Temple's bound with a proved gap for a 16-site piece of the square lattice in the Hubbard model

The sites, with one orbital each, lie on a square grid:

 1   2   3   4
 5   6   7   8
     9  10  11  12
    13  14  15  16

The 23 nearest-neighbour bonds are 1–2–3–4, 5–6–7–8, 9–10–11–12, 13–14–15–16, 1–5, 2–6, 3–7, 4–8, 6–9, 7–10, 8–11, 9–13, 10–14, 11–15 and 12–16. The Hamiltonian is H = −t Σ hᵢⱼ + U Σ nᵢ↑nᵢ↓, where hᵢⱼ = Σσ (c†ᵢσ cⱼσ + h.c.) hops along a bond. Here t = 1 and U = 3, so energies are in units of t.

With four electrons and total spin 0, this finite lattice model has 5,440 multiplets, with energies E₀ ≤ E₁ ≤ …. We bound E₀ from both sides, using only products of the Hamiltonian with vectors.

Bounds are rounded outwards: lower ones (including Temple's ρ) down, and upper ones (the mean energies) up. Differences and percentages come from the printed numbers.

Temple's inequality says that a state with mean energy m and variance σ² gives E₀ ≥ m − σ²/(ρ − m), provided that m < ρ ≤ E₁. It follows from ⟨(H − E₀)(H − ρ)⟩ ≥ 0. A Ritz value for E₁ is an upper bound, so it can't serve as ρ. But the repulsion is positive, so no level Eⱼ falls as U grows, and at U = 0 all are known. The one-electron levels are ±3.1610, ±2.3837, ±1.8637, ±1.5600, ±0.9258, ±0.5980, ±0.4032 and ±0.2045. Listing their occupations from the lowest up, the free singlets begin:

level | occupations | energy
E₀ | 22 | −11.0894
E₁ | 211 | −10.5694
E₂ | 2101 | −10.2657
E₃ | 202 | −10.0494
E₄ | 121 | −9.7921
E₅ | 2011 | −9.7457

The free E₁ gives ρ = −10.570, but at U = 3 the best trial state has m = −10.4753113, which is above it. So start from E₂ ≥ −10.266 and raise U in steps, with the start and the steps planned from the numerical low spectrum up to the final U. Eⱼ ≥ x means that at most j levels lie below x, so finding i of them in a window under x leaves at most j − i below the window, there and at all larger U. Residuals verify each value to 10⁻⁴ (0.03 s in all, without the planning).

U | known | eigenvalues found below that | conclusion
1.3 | E₂ ≥ −10.266 | −10.2694 | E₁ ≥ −10.270

So ρ = −10.270 is valid at U = 3. The trial states are Lanczos vectors grown from the free ground singlet, which has Σ⟨nᵢ↑nᵢ↓⟩ = 2×0.0065 + 2×0.0327 + 2×0.0173 + 2×0.0014 + 2×0.0070 + 2×0.0504 + 2×0.0335 + 2×0.0062 = 0.3100, and so m ≈ −11.0894 + 3×0.3100. The tridiagonal matrix begins with −10.16, −1.60, −0.99, 4.03, 1.12 on its diagonal and 1.51, 3.17, 5.64, 6.41 beside it. Lehmann's bound is Temple's for the vector of the same Krylov space that makes it highest. Widths are shares of the 0.316 that m gains in all.

Lanczos steps | m ≥ E₀ | σ² | ρ − m | Temple | width | Lehmann | width
0 | −10.159 | 2.28 | −0.111 | no bound | – | no bound | –
1 | −10.418 | 0.286 | 0.148 | −12.36 | 615% | −12.18 | 558%
2 | −10.452 | 0.1288 | 0.182 | −11.16 | 224% | −10.94 | 154%
3 | −10.464 | 0.0458 | 0.194 | −10.71 | 78% | −10.62 | 49%
4 | −10.470 | 0.0219 | 0.200 | −10.58 | 35% | −10.533 | 20%
6 | −10.4736 | 0.00416 | 0.2036 | −10.495 | 6.8% | −10.485 | 3.6%
8 | −10.47459 | 0.001455 | 0.20459 | −10.4818 | 2.3% | −10.4777 | 0.98%
10 | −10.47498 | 0.000754 | 0.20498 | −10.4787 | 1.2% | −10.4762 | 0.39%
12 | −10.47520 | 0.000440 | 0.20520 | −10.4774 | 0.70% | −10.47571 | 0.16%
15 | −10.475304 | 0.000031 | 0.205304 | −10.47546 | 0.049% | −10.475386 | 0.026%
20 | −10.4753113 | 0.00000079 | 0.2053113 | −10.475316 | 0.0015% | −10.475314 | 0.00085%

Taking E₀ ≈ −10.4753113, after three steps the upper bound is off by 0.011 and Temple's by 0.23. The inequality allows the admixed states to sit at ρ, 0.205 above E₀, while their typical excitation energy σ²/(m − E₀) is 0.0458/0.011 ≈ 4.2. The numerical E₁ ≈ −10.017 in place of ρ would narrow Temple's last bracket by a factor of 2.23. Temple's last bound is −10.475316, and Lehmann's best gives −10.475314 ≤ E₀ ≤ −10.4753113. This singlet is nondegenerate, with the next at least 0.2053113 higher.